Foreseeing from small pieces where a 2-RDM bound needs help: 8 electrons in 7 orbitals of fluoroacetylene with its C1–H bond stretched to 1.45 Å

Fluoroacetylene (C₂HF, SMILES C#CF, with its heavy atoms numbered from the left), with its C1–H bond stretched from 1.05 to 1.45 Å. It lies along z. Bond lengths in Å: C1–C2 1.19. We keep 8 electrons in 7 localized RHF/6-31G* orbitals, and freeze the other 14. Filled in the mean field: 1 = σ(C1–H), 2 = px(F), 3 = πx(C1–C2), 4 = πy(C1–C2). Empty: 5 = πx*(C1–C2), 6 = πy*(C1–C2), 7 = σ*(C1–H).

H = Σ h_pq E_pq + ½ Σ (pq|rs)(E_pq E_rs − δ_qr E_ps), where E_pq = a_p†a_q + b_p†b_q, and a and b annihilate up and down electrons. Our bounds are for this finite model, defined by these rounded integrals, with h_pq = h_qp, (pq|rs) = (qp|rs) = (rs|pq) and all others zero. Repulsion integrals under 2 were replaced by their mean field. All energies are in millihartree.
h11 = −2914, h22 = −3037, h33 = −3063, h44 = −3060, h55 = −2752, h66 = −2763, h77 = −2326, h17 = −432, h23 = −62, h25 = 36, h35 = −22, h46 = −28
(11|11) = 588, (11|22) = 166, (11|33) = 353, (11|44) = 353, (11|55) = 371, (11|66) = 371, (11|77) = 574, (22|22) = 886, (22|33) = 278, (22|44) = 275, (22|55) = 326, (22|66) = 318, (22|77) = 158, (33|33) = 498, (33|44) = 456, (33|55) = 492, (33|66) = 456, (33|77) = 334, (44|44) = 498, (44|55) = 456, (44|66) = 492, (44|77) = 334, (55|55) = 515, (55|66) = 475, (55|77) = 352, (66|66) = 515, (66|77) = 352, (77|77) = 619
(13|13) = 18, (14|14) = 18, (15|15) = 31, (16|16) = 31, (17|17) = 163, (23|23) = 5, (25|25) = 30, (26|26) = 2, (34|34) = 21, (35|35) = 135, (36|36) = 14, (37|37) = 12, (45|45) = 14, (46|46) = 135, (47|47) = 12, (56|56) = 20, (57|57) = 21, (67|67) = 21
(11|17) = 31, (11|23) = −18, (11|25) = −29, (11|35) = 105, (11|46) = 105, (22|17) = 27, (22|23) = 14, (22|25) = 113, (22|35) = −77, (22|46) = −74, (33|17) = 94, (33|23) = −4, (33|25) = −32, (33|35) = −4, (33|46) = −3, (44|17) = 94, (44|23) = −3, (44|25) = −27, (44|35) = −3, (44|46) = −4, (55|17) = 103, (55|25) = −27, (55|35) = −11, (55|46) = −9, (66|17) = 103, (66|25) = −22, (66|35) = −9, (66|46) = −11, (77|17) = −25, (77|23) = −17, (77|25) = −27, (77|35) = 99, (77|46) = 99
(12|13) = −3, (12|15) = −4, (12|37) = −2, (12|57) = −3, (13|15) = 22, (13|27) = −2, (13|37) = 14, (13|57) = 17, (14|16) = 22, (14|47) = 14, (14|67) = 17, (15|27) = −3, (15|37) = 16, (15|57) = 24, (16|47) = 16, (16|67) = 24, (17|23) = −6, (17|25) = −10, (17|35) = 39, (17|46) = 39, (23|35) = −22, (23|46) = −17, (24|36) = −2, (24|45) = −2, (25|35) = −7, (25|46) = −8, (26|34) = −3, (26|56) = −2, (27|37) = −2, (27|57) = −3, (34|56) = 18, (35|46) = 107, (36|45) = 14, (37|57) = 15, (47|67) = 15

We want to raise a lower bound on the energy E of the lowest singlet. In a large molecule, trying every condition would be too slow. Can small pieces of it, as in the method of increments, tell us which to add? The variational 2-RDM (two-electron reduced density matrix) lower bound, or bootstrap, is a semidefinite program. Its unknowns are the one- and two-body moments (expectation values), and it minimizes ⟨H⟩ under conditions that the true state meets. The moments that it finds, the minimizer, need not be those of any state. They can be taken real, and averaged over spin rotations and the changes of orbitals' signs that leave H unchanged. We start with the sum rules ⟨N⟩ = 8, ⟨E_pq N⟩ = 8⟨E_pq⟩ and ⟨S²⟩ = 0, and with ⟨O†O⟩ ≥ 0 for every O that removes two electrons (the P condition), adds two (Q) or moves one (G). At each step we try several further conditions, and keep the cheapest that gains at least three quarters as much as the best.

For orbital 1, say, α1 = a1†a1, β1 = b1†b1, α1′ = 1 − α1, n1 = E11, m1 = 2 − n1, S1 is its spin, and z1, s1 and d1 project on zero, single and double occupation. A configuration lists the number of electrons in each orbital. The upper bound comes from a trial state, here the lowest singlet eigenvector, at −14374.408. Its main configurations, with their weights rounded down, are 2222000 91.8%, 0222002 2.1%, 2211110 1.8%, 2202200 1.5%, 2220020 1.4%, 1212101 0.33%. Numbers are computed in floating point unless they are called proved. Proved bounds are rounded outwards. Unproved energies and gains can be off by 1 in their last digit, as we round them so that they add up. Working uses the printed numbers, an expectation value given without working uses the unrounded moments, and a 0 may be a small number rounded.

We group each empty orbital with the filled one with which it has the largest exchange integral (pq|pq), which gives {1,7}, {2}, {3,5} and {4,6}. A piece is a few of these groups, with the other orbitals frozen at their mean-field occupations. P, Q and G are exact for two electrons or two holes, so the error starts with pairs of groups. We compare them with the lowest singlet of each such piece that has two to four empty orbitals.
piece | filled orbitals | largest integral that excites both | gap
{1,3,5,7} | σ(C1–H) and πx(C1–C2) | (17|35) = 39 | 2.491
{1,4,6,7} | σ(C1–H) and πy(C1–C2) | (17|46) = 39 | 2.495
{3,4,5,6} | πx(C1–C2) and πy(C1–C2) | (35|46) = 107 | 1.787
If these errors simply added, the whole bound's would be 6.773.

Step 1. P, Q and G give −14382.148, which leaves a gap of 7.740. We show a few of the moments, rounded, in units of 10⁻⁴. We mostly pick ones that differ a lot from the trial state's, or that a test below depends on.
moment | meaning | trial state | minimizer
z1 | σ(C1–H) empty | 230 | 289
m1m3 | holes in σ(C1–H) times holes in πx(C1–C2) | 67 | 233
m1n5 | holes in σ(C1–H) times electrons in πx*(C1–C2) | 79 | 234
m1n6 | holes in σ(C1–H) times electrons in πy*(C1–C2) | 75 | 226
m1n7 | holes in σ(C1–H) times electrons in σ*(C1–H) | 973 | 1155
E71² | a pair from σ(C1–H) to σ*(C1–H) | −2951 | −3171
E53E64 | electrons from πx(C1–C2) to πx*(C1–C2) and from πy(C1–C2) to πy*(C1–C2) | −2636 | −2971
Against the trial state, the minimizer changes the terms of H that move no electrons by +10.76. Among the others, it saves most on moving two electrons from πx(C1–C2) and πy(C1–C2) to πx*(C1–C2) and πy*(C1–C2) (−6.78), then a pair from σ(C1–H) to σ*(C1–H) (−3.58), then a pair from πy(C1–C2) to πy*(C1–C2) (−2.43).
With K = n5 + n6 + n7 electrons excited, ⟨K(K − 1)⟩/⟨K⟩ would be 1 for double excitations alone. It is 1.14 in the trial state and 1.51 in the minimizer, whose excitations come in larger bunches.

To find the numbered tests, we scan thousands of simple inequalities at the minimizer, and pick a few that it breaks, favouring short ones with a large estimated gain.

Erdahl's T1 condition is ⟨O†O + OO†⟩ ≥ 0 for any sum O of products of three annihilators. The three-body terms cancel.
(1) This tests the amplitude for moving two electrons from σ(C1–H) and πy*(C1–C2) to πy(C1–C2) and σ*(C1–H) with the T1 operators u = a1a6b7, v = a1b6a7 and w = a4a7b7, writing (u,v) for ⟨u†v + vu†⟩.
(u,u) = ⟨α1α6β7 + α1′α6′β7′⟩ = ⟨½ m1 − ¼ m1n6 − ¼ m1n7 + ¼ n6n7 + ⅓ S1·S6 − ⅓ S1·S7 − ⅓ S6·S7⟩ = ½(587) − ¼(226) − ¼(1155) + ¼(187) + ⅓(11) − ⅓(−4) − ⅓(−15) = 5
(v,v) = ⟨α1β6α7 + α1′β6′α7′⟩ = ⟨½ m1 − ¼ m1n6 − ¼ m1n7 + ¼ n6n7 − ⅓ S1·S6 + ⅓ S1·S7 − ⅓ S6·S7⟩ = ½(587) − ¼(226) − ¼(1155) + ¼(187) − ⅓(11) + ⅓(−4) − ⅓(−15) = −5, which is already impossible
(w,w) = ⟨α4α7β7 + α4′α7′β7′⟩ = ⟨½ m4 + d7 − ½ m4n7⟩ = ½(640) + 280 − ½(172) = 514
(u,v) = ⟨−a6†b7†b6a7⟩ = ⟨⅔ S6·S7⟩ = ⅔(−15) = −10
(u,w) = ⟨a4†a7†a6a1⟩ = ⟨⅙ E41E76 − ⅙ E71E46⟩ = ⅙(−507) − ⅙(286) ≈ −132
(v,w) = ⟨−a4†b7†b6a1⟩ = ⟨−⅓ E41E76 − ⅙ E71E46⟩ = −⅓(−507) − ⅙(286) ≈ 121
For O = 2u − 2v + w, (O,O) = 4(5) + 4(−5) + 514 − 8(−10) + 4(−132) − 4(121) = −418, which is impossible. The trial state gives 84.

(2) The spin of σ(C1–H) can't pair fully with πx(C1–C2), πy(C1–C2) and σ*(C1–H) at once. They have spin j ≤ 3/2, and its product with a spin ½ is at least −(j + 1)/2. So S1·(S3 + S4 + S7) ≥ −(5/4) s1.
⟨(5/4) s1 + S1·S3 + S1·S4 + S1·S7⟩ = (5/4)(9) + (−17) + (−10) + (−4) = −19.75, which is impossible. The trial state gives 38.

T2 is like T1, but for products of a creator followed by two annihilators. Braces limit O to some orbitals. Doublet or quartet limits O to that spin. We can ask that a few orbitals have a positive reduced density matrix, with only the electron numbers and spins that the other orbitals can complete. Its higher moments are new unknowns, shared with any other condition on those orbitals.
A condition's cost is its number of Lagrange multipliers: one for an equation or inequality, and r(r + 1)/2 for each spin block with r rows, which makes 3724 for P, Q and G. Its gain is the rise in the bound when we add it and solve again. Its gain in its piece is defined in the same way, for the piece made of its own orbitals, with the conditions kept so far that lie there.
condition | cost | gain in its piece | gain
T1 on {1,3,5,7} | 220 | 2.381 | 1.930
T1 on {3,4,5,6} | 220 | 0.498 | 0.504
quartet T2 on {1,4,6,7} | 300 | 2.385 | 1.634
quartet T2 on {3,4,5,6} | 300 | 0.498 | 0.420
density matrix of {1,3,5,7} | 902 | 2.491 | 2.740
density matrix of {1,4,6,7} | 902 | 2.495 | 2.738
We keep the density matrix of {1,3,5,7}, and the gap falls to 5.000.

Step 2.
moment | meaning | trial state | minimizer
m1m4 | holes in σ(C1–H) times holes in πy(C1–C2) | 65 | 270
m1n6 | holes in σ(C1–H) times electrons in πy*(C1–C2) | 75 | 276
m4n6 | holes in πy(C1–C2) times electrons in πy*(C1–C2) | 883 | 1036
E64² | a pair from πy(C1–C2) to πy*(C1–C2) | −2473 | −2687
E53E64 | electrons from πx(C1–C2) to πx*(C1–C2) and from πy(C1–C2) to πy*(C1–C2) | −2636 | −2877
⟨K(K − 1)⟩/⟨K⟩ is 1.36, against 1.14 in the trial state.

The negative eigenvalues of the whole T1 matrix, over spin orbitals, add up to −1038 in those units, with most weight on products of the orbitals 167 (13%), 146 (9%), 467 (9%) and 147 (7%). Those of T2 add up to −4901, led by 6†46 (5%), 4†17 (5%), 6†17 (4%) and 1†17 (4%).

(3) This tests the amplitude for moving two electrons from σ(C1–H) and πy*(C1–C2) to πy(C1–C2) and σ*(C1–H) with the T2 operators u = E14a6, v = E16a4 and w = E76a6.
(u,u) = ⟨m4 − ½ m1m4 + ½ m1n6 − ½ m4n6 − 2 S1·S4⟩ = 136
(v,v) = ⟨m4 − ½ m1m4 + ½ m1n6 − ½ m4n6 − 2 S1·S6⟩ = 78
(w,w) = ⟨½ n7 + d6 − ½ n6n7⟩ = 387
(u,v) = ⟨−½ m4 + ¼ m1m4 − ¼ m1n6 + ¼ m4n6 + S1·S4 + S1·S6 − S4·S6⟩ = 84
(u,w) = ⟨½ E41E76⟩ = −243
(v,w) = ⟨−½ E41E76 − ½ E71E46⟩ = 109
For O = 4u − 3v + 3w, (O,O) = 16(136) + 9(78) + 9(387) − 24(84) + 24(−243) − 18(109) = −3449, which is impossible. The trial state gives 865.

(4) This tests the amplitude for moving two electrons from σ(C1–H) and πy*(C1–C2) to πy(C1–C2) and σ*(C1–H) with the T1 operators u = b1a4a6, v = a4b4a7 and w = a1b4a6.
(u,u) = ⟨β1α4α6 + β1′α4′α6′⟩ = ⟨½ n6 + ¼ m1m4 − ¼ m1n6 − ¼ m4n6 − ⅓ S1·S4 − ⅓ S1·S6 + ⅓ S4·S6⟩ = 6
(v,v) = ⟨α4β4α7 + α4′β4′α7′⟩ = ⟨½ n7 + z4 − ½ m4n7⟩ = 362
(w,w) = ⟨α1β4α6 + α1′β4′α6′⟩ = ⟨½ n6 + ¼ m1m4 − ¼ m1n6 − ¼ m4n6 − ⅓ S1·S4 + ⅓ S1·S6 − ⅓ S4·S6⟩ = 107
(u,v) = ⟨−a7†b4†b1a6⟩ = ⟨−⅓ E41E76 − ⅙ E71E46⟩ = 117
(u,w) = ⟨−a1†b4†b1a4⟩ = ⟨⅔ S1·S4⟩ = −9
(v,w) = ⟨a4†a7†a6a1⟩ = ⟨⅙ E41E76 − ⅙ E71E46⟩ = −126
For O = 5u − 2v − w, (O,O) = 25(6) + 4(362) + 107 − 20(117) − 10(−9) + 4(−126) = −1049, which is impossible. The trial state gives 398.

T2′ extends T2 by letting each of its two squares add its own single annihilators, on any of the same orbitals, to O.
condition | cost | gain in its piece | gain
T1 on {1,4,6,7} | 220 | 2.385 | 1.755
quartet T2 on {1,4,6,7} | 300 | 2.385 | 1.106
T1 on {2,3,4,5,6} | 875 | 0.541 | 0.439
density matrix of {1,4,6,7} | 902 | 2.495 | 2.302
density matrix of {3,4,5,6} | 902 | 1.787 | 1.063
quartet T2 on {2,3,4,5,6} | 1275 | 0.553 | 0.313
T2′ on {1,3,5,7} | 2928 | 0.000 | 0.000
T2′ on {3,4,5,6} | 2928 | 1.286 | 0.515
We keep T1 on {1,4,6,7}, and the gap falls to 3.245.

Step 3. The unit is now 10⁻⁵.
moment | meaning | trial state | minimizer
m1n7 | holes in σ(C1–H) times electrons in σ*(C1–H) | 9727 | 10127
m4n6 | holes in πy(C1–C2) times electrons in πy*(C1–C2) | 8832 | 9671
S3·S4 | spin correlation of πx(C1–C2) and πy(C1–C2) | −662 | −885
S3·S6 | spin correlation of πx(C1–C2) and πy*(C1–C2) | 430 | 604
E53E64 | electrons from πx(C1–C2) to πx*(C1–C2) and from πy(C1–C2) to πy*(C1–C2) | −26364 | −28504

(5) This tests the amplitude for moving two electrons from πy(C1–C2) and πy*(C1–C2) to σ(C1–H) and σ*(C1–H) with the T1 operators u = a1a7b7, v = a3a5b7 and w = a4a6b7.
(u,u) = ⟨α1α7β7 + α1′α7′β7′⟩ = ⟨½ m1 + d7 − ½ m1n7⟩ = 45
(v,v) = ⟨α3α5β7 + α3′α5′β7′⟩ = ⟨½ m3 − ¼ m3n5 − ¼ m3n7 + ¼ n5n7 + ⅓ S3·S5 − ⅓ S3·S7 − ⅓ S5·S7⟩ = 358
(w,w) = ⟨α4α6β7 + α4′α6′β7′⟩ = ⟨½ m4 − ¼ m4n6 − ¼ m4n7 + ¼ n6n7 + ⅓ S4·S6 − ⅓ S4·S7 − ⅓ S6·S7⟩ = 297
(u,v) = ⟨a1†a7†a5a3⟩ = ⟨⅙ E13E75 − ⅙ E73E15⟩ = −81
(u,w) = ⟨a1†a7†a6a4⟩ = ⟨⅙ E14E76 − ⅙ E74E16⟩ = −85
(v,w) = ⟨a4†a6†a5a3⟩ = ⟨⅙ E43E65 − ⅙ E63E45⟩ = −155
For O = 2u + v + w, (O,O) = 4(45) + 358 + 297 + 4(−81) + 4(−85) + 2(−155) = −139, which is impossible. The trial state gives 100.

From here on, if no candidate gains much, we also try T2′ on one or two pieces of three groups, which we pick by an estimate on the whole molecule.
condition | cost | gain in its piece | gain
T1 on {1,3,5,7} | 220 | 0.000 | 0.000
quartet T2 on {3,4,5,6} | 300 | 0.498 | 0.000
T1 on {1,2,3,5,7} | 875 | 0.019 | 0.035
T1 on {2,3,4,5,6} | 875 | 0.541 | 0.123
density matrix of {1,4,6,7} | 902 | 0.110 | 0.547
We keep the density matrix of {1,4,6,7}, and the gap falls to 2.698.

Step 4. The unit is now 10⁻⁴.
moment | meaning | trial state | minimizer
m4 | holes in πy(C1–C2) | 563 | 607
n6 | electrons in πy*(C1–C2) | 567 | 614
m3n5 | holes in πx(C1–C2) times electrons in πx*(C1–C2) | 909 | 995
m4n6 | holes in πy(C1–C2) times electrons in πy*(C1–C2) | 883 | 968
E53E64 | electrons from πx(C1–C2) to πx*(C1–C2) and from πy(C1–C2) to πy*(C1–C2) | −2636 | −2813
Against the trial state, the minimizer changes the terms of H that move no electrons by +5.09. Among the others, it saves most on moving two electrons from πx(C1–C2) and πy(C1–C2) to πx*(C1–C2) and πy*(C1–C2) (−3.59), then a pair from πy(C1–C2) to πy*(C1–C2) (−1.87), then a pair from πx(C1–C2) to πx*(C1–C2) (−1.80).

The negative eigenvalues of T1 add up to −214, led by 135 (9%), 146 (9%), 357 (9%) and 467 (8%). Those of T2 add up to −1168, led by 5†35 (4%), 6†46 (4%), 4†46 (4%) and 6†35 (3%).

(6) This tests the amplitude for moving two electrons from πx(C1–C2) and πx*(C1–C2) to πy(C1–C2) and πy*(C1–C2) with the T1 operators u = a3a5a7 and v = a4a6a7.
(u,u) = ⟨α3α5α7 + α3′α5′α7′⟩ = ⟨½ m3 − ¼ m3n5 − ¼ m3n7 + ¼ n5n7 + ⅓ S3·S5 + ⅓ S3·S7 + ⅓ S5·S7⟩ = ½(619) − ¼(995) − ¼(62) + ¼(69) + ⅓(−130) + ⅓(0) + ⅓(−31) ≈ 8.8
(v,v) = ⟨α4α6α7 + α4′α6′α7′⟩ = ⟨½ m4 − ¼ m4n6 − ¼ m4n7 + ¼ n6n7 + ⅓ S4·S6 + ⅓ S4·S7 + ⅓ S6·S7⟩ = ½(607) − ¼(968) − ¼(58) + ¼(61) + ⅓(−133) + ⅓(0) + ⅓(−31) ≈ 7.6
(u,v) = ⟨a4†a6†a5a3⟩ = ⟨⅙ E43E65 − ⅙ E63E45⟩ = ⅙(−102) − ⅙(−21) = −13.5
For O = u + v, (O,O) = 8.8 + 7.6 + 2(−13.5) = −10.6, which is impossible. The trial state gives 2.9.

condition | cost | gain in its piece | gain
quartet T2 on {1,4,6,7} | 300 | 0.000 | 0.000
T1 on {2,3,4,5,6} | 875 | 0.541 | 0.228
quartet T2 on {1,2,4,6,7} | 1275 | 0.000 | 0.000
T1 on {1,3,4,5,6,7} | 2695 | 0.542 | 0.454
T2′ on {3,4,5,6} | 2928 | 1.286 | 0.298
T2′ on {2,3,4,5,6} | 10455 | 1.379 | 0.496
The last addition has raised the gain of T1 on {2,3,4,5,6} from 0.123 to 0.228. We keep T1 on {1,3,4,5,6,7}, and the gap falls to 2.244.

Step 5.
moment | meaning | trial state | minimizer
m4 | holes in πy(C1–C2) | 563 | 599
n6 | electrons in πy*(C1–C2) | 567 | 607
S3·S4 | spin correlation of πx(C1–C2) and πy(C1–C2) | −66 | −79
E64² | a pair from πy(C1–C2) to πy*(C1–C2) | −2473 | −2558
E53E64 | electrons from πx(C1–C2) to πx*(C1–C2) and from πy(C1–C2) to πy*(C1–C2) | −2636 | −2849

condition | cost | gain in its piece | gain
quartet T2 on {1,3,5,7} | 300 | 0.000 | 0.000
quartet T2 on {3,4,5,6} | 300 | 0.498 | 0.000
T1 on {1,2,3,5,7} | 875 | 0.019 | 0.016
T1 on {1,2,4,6,7} | 875 | 0.000 | 0.000
quartet T2 on {2,3,4,5,6} | 1275 | 0.553 | 0.020
T2′ on {1,4,6,7} | 2928 | 0.000 | 0.000
T2′ on {2,3,4,5,6} | 10455 | 1.379 | 0.165
T2′ on {1,3,4,5,6,7} | 30201 | 1.199 | 1.241
We keep T2′ on {1,3,4,5,6,7}, and the gap falls to 1.003.

At two of the five steps, a condition with the largest gain in its piece also gained most in the whole. These five additions cost 34920. Leaving out each addition in turn would lose 0.002, 0.000, 0.008, 0.000 and 1.241. So T1 on {1,3,4,5,6,7}, for one, could now be dropped. For comparison, P, Q and G would leave 2.386 with all of T1 at a cost of 6958, or 0.602 with all of T2′ at a cost of 74781.

For the conditions that we kept, the Lagrange multipliers write H as a constant plus terms with nonnegative expectation values (a sum-of-squares certificate, too long to print). Rounding them and the trial state, checking in exact arithmetic and rounding the result outwards proves −14375.412 ≤ E ≤ −14374.408.
Evaluating the certificate in the trial state shows where the remaining gap is, rounded so as to add up: 0.007 in P, 0.046 in Q, 0.476 in G, 0.008 in the density matrix of {1,3,5,7}, 0.022 in the density matrix of {1,4,6,7}, 0.001 in T1 on {1,3,4,5,6,7} and 0.443 in T2′ on {1,3,4,5,6,7}. The other condition has under 0.001.